Order of two Bloch levels at Γ in a hexagonal lattice with space group P6̄2c

A particle in the infinite continuum has H = −∇² + V, with

V = 0.2 C₁ + 0.2 C₂
C₁ = [sin x − sin y − sin(x − y)] sin z
C₂ = sin(2x − y) − sin(x − 2y) − sin(x + y)

The coordinates are the phases bᵢ·r of the cell's reciprocal basis, so ∇² = ∂x² + ∂x∂y + ∂y² + 0.5∂z², with energies in units of ħ²b₁²/2m. Reciprocal vectors G = (h, j, l) have integer entries, and |G|² = h² + hj + j² + 0.5l².

At Bloch vector k = (0, 0, 0), sector A is even under (x, y, z) → (−y, x − y, −z + π), and odd under (−x, −x + y, z + π). Sector B is even under (−x, −x + y, −z), and odd under (y, x, z + π). Bound their lowest levels, E_A and E_B, and Δ = E_B − E_A.

Bounds are rounded outwards (lower ones down, upper ones up). Percentages and bounds on Δ come from the printed numbers.

Term by term V ≥ −(0.2×3 + 0.2×3) = −1.2, and subdividing the cell proves V ≥ v = −0.583.

Sector A has symmetrized waves of kinetic energy 0.5, 1, 1.5, …, of which eight are needed.

function | kinetic energy t | mean square
f₁ = sin z | 0.5 | 1/2
f₂ = sin x − sin y − sin(x − y) | 1 | 3/2
f₃ = [cos x + cos y + cos(x − y)] sin z | 1.5 | 3/4
f₄ = [sin x − sin y − sin(x − y)] cos 2z | 3 | 3/4
f₅ = [sin(2x − y) − sin(x − 2y) − sin(x + y)] sin z | 3.5 | 3/4
f₆ = [cos(2x − y) + cos(x − 2y) + cos(x + y)] sin z | 3.5 | 3/4
f₇ = [cos 2x + cos 2y + cos(2x − 2y)] sin z | 4.5 | 3/4
f₈ = cos(3x − 2y) − cos(3x − y) − cos(2x − 3y) + cos(2x + y) + cos(x − 3y) − cos(x + 2y) | 7 | 3

C₁f₁ = (1/2) f₂ − (1/2) f₄
C₂f₁ = f₅
Vf₁ = 0.1 f₂ − 0.1 f₄ + 0.2 f₅
C₁f₂ = (3/2) f₁ − f₃ + f₆ − (1/2) f₇
C₂f₂ = (1/2) f₈
Vf₂ = 0.3 f₁ − 0.2 f₃ + 0.2 f₆ − 0.1 f₇ + 0.1 f₈

So f₁ has energy θ = 0.5, and squared couplings (after normalization) w₂ = 0.1²×3 = 0.03, w₄ = 0.1²×(3/2) = 0.015 and w₅ = 0.2²×(3/2) = 0.06. Orthogonal to f₁ and f₂, H ≥ t + v ≥ 1.5 − 0.583 = 0.917. So E = 0.412 is a lower bound if the Schur complement of H − E on f₁ and f₂ is nonnegative. Each other function lowers that by at most the product of its couplings over t + v − E, which leaves 1/2 × [[a, b], [b, c]], with
a = 0.088 − 0.015/2.005 − 0.06/2.505 ≥ 0.0565
c = 1.764 − 0.06/0.505 − 0.06/2.505 − 0.015/3.505 − 0.06/6.005 ≥ 1.6069
b = 0.3
As a > 0 and ac ≥ b², E_A ≥ 0.412. From above, f₁ + u f₂ has energy (0.5 + 0.6 u + 3 u²)/(1 + 3 u²), and u = −0.18 gives E_A ≤ 0.446.

Sector B starts at t = 0.5, 1.5, 3, …, of which seven are needed.

function | t | mean square
g₁ = cos z | 0.5 | 1/2
g₂ = [sin x − sin y − sin(x − y)] sin 2z | 3 | 3/4
g₃ = [cos(2x − y) + cos(x − 2y) + cos(x + y)] cos z | 3.5 | 3/4
g₄ = [sin(2x − y) − sin(x − 2y) − sin(x + y)] cos z | 3.5 | 3/4
g₅ = [cos(3x − 2y) − cos(3x − y) − cos(2x − 3y) + cos(2x + y) + cos(x − 3y) − cos(x + 2y)] sin 2z | 9 | 3/2
g₆ = [cos 3x + cos 3y + cos(3x − 3y)] cos z | 9.5 | 3/4
g₇ = [cos(4x − 2y) + cos(2x − 4y) + cos(2x + 2y)] cos z | 12.5 | 3/4

C₁g₁ = (1/2) g₂
C₂g₁ = g₄
Vg₁ = 0.1 g₂ + 0.2 g₄
C₁g₄ = (1/4) g₅
C₂g₄ = (3/2) g₁ − g₃ + g₆ − (1/2) g₇
Vg₄ = 0.3 g₁ − 0.2 g₃ + 0.05 g₅ + 0.2 g₆ − 0.1 g₇

Here θ = 0.5, and w₂ = 0.1²×(3/2) = 0.015 and w₄ = 0.2²×(3/2) = 0.06. Keeping g₁ and g₄, with E = 0.4723 below 1.5 − 0.583:
a = 0.0277 − 0.015/1.9447 ≥ 0.01998
c = 4.54155 − 0.06/2.4447 − 0.0075/7.9447 − 0.06/8.4447 − 0.015/11.4447 ≥ 4.50764
b = 0.3
As a > 0 and ac ≥ b², E_B ≥ 0.4723. From above, g₁ + u g₄ has energy (0.5 + 0.6 u + 5.25 u²)/(1 + 1.5 u²), and u = −0.066 gives E_B ≤ 0.4802.

So far 0.0263 ≤ Δ ≤ 0.0682, which already puts A lower. Now let P project on a sector's n functions of least kinetic energy, listed above or not. Ritz's upper bound ignores the rest. Schur's lower bound keeps the couplings to them, but lowers V to −0.583 among them. Aronszajn's lowers W = V + 0.583 ≥ 0 to WP(PWP)⁻¹PW, and also bounds the second level, which Temple's inequality needs.

sector | n | Ritz (upper) | Schur | Aronszajn | Temple | (upper − best lower)/splitting | time
A | 1 | 0.50 | 0.26 | 0.30 | −0.31 | 369% | 5 ms
A | 3 | 0.445 | 0.413 | 0.415 | 0.312 | 55% | 6 ms
A | 7 | 0.42046 | 0.41980 | 0.41982 | 0.41437 | 1.2% | 4 ms
A | 17 | 0.419923 | 0.419870 | 0.419871 | 0.419162 | 0.096% | 5 ms
A | 40 | 0.41987420 | 0.41987405 | 0.41987405 | 0.41987014 | 0.00028% | 10 ms
B | 1 | 0.500 | 0.467 | 0.469 | 0.320 | 57% | 3 ms
B | 3 | 0.494 | 0.469 | 0.470 | 0.433 | 44% | 4 ms
B | 7 | 0.474157 | 0.474089 | 0.474091 | 0.473626 | 0.12% | 4 ms
B | 17 | 0.474129 | 0.474092 | 0.474092 | 0.473806 | 0.068% | 5 ms
B | 39 | 0.47409442 | 0.47409440 | 0.47409440 | 0.47409415 | 3.7×10⁻⁵% | 5 ms

Hence 0.05422020 ≤ Δ ≤ 0.05422037, and A is lower. Among all the levels at this k (uncertified), E_A is band 2 and E_B is band 3.

First-order perturbation theory gives Δ = 0, missing the splitting. Second order gives 0.5 − 0.03/0.5 − 0.015/2.5 − 0.06/3 ≈ 0.414000 for A, which is provably too low, by about 11% of |Δ|. For B it gives 0.5 − 0.015/2.5 − 0.06/3 ≈ 0.474000, which is provably too low, by about 0.17% of |Δ|.

Against E_B ≈ 0.47409440 (from a more precise calculation), at n = 7 the Ritz value, 0.47415634, is 0.00006194 too high and the Schur bound, 0.47408983, is 0.00000457 too low. The omitted part of the state has mean kinetic energy 8.9 and mean potential −0.01 (uncertified), where the bound assumes −0.583. Giving every omitted function the least of their kinetic energies, 5.5, makes the Schur bound 0.47403469, which multiplies its error by 13. Using the floor −1.2 instead makes the Schur bound 0.47408404, which multiplies its error by 2.3.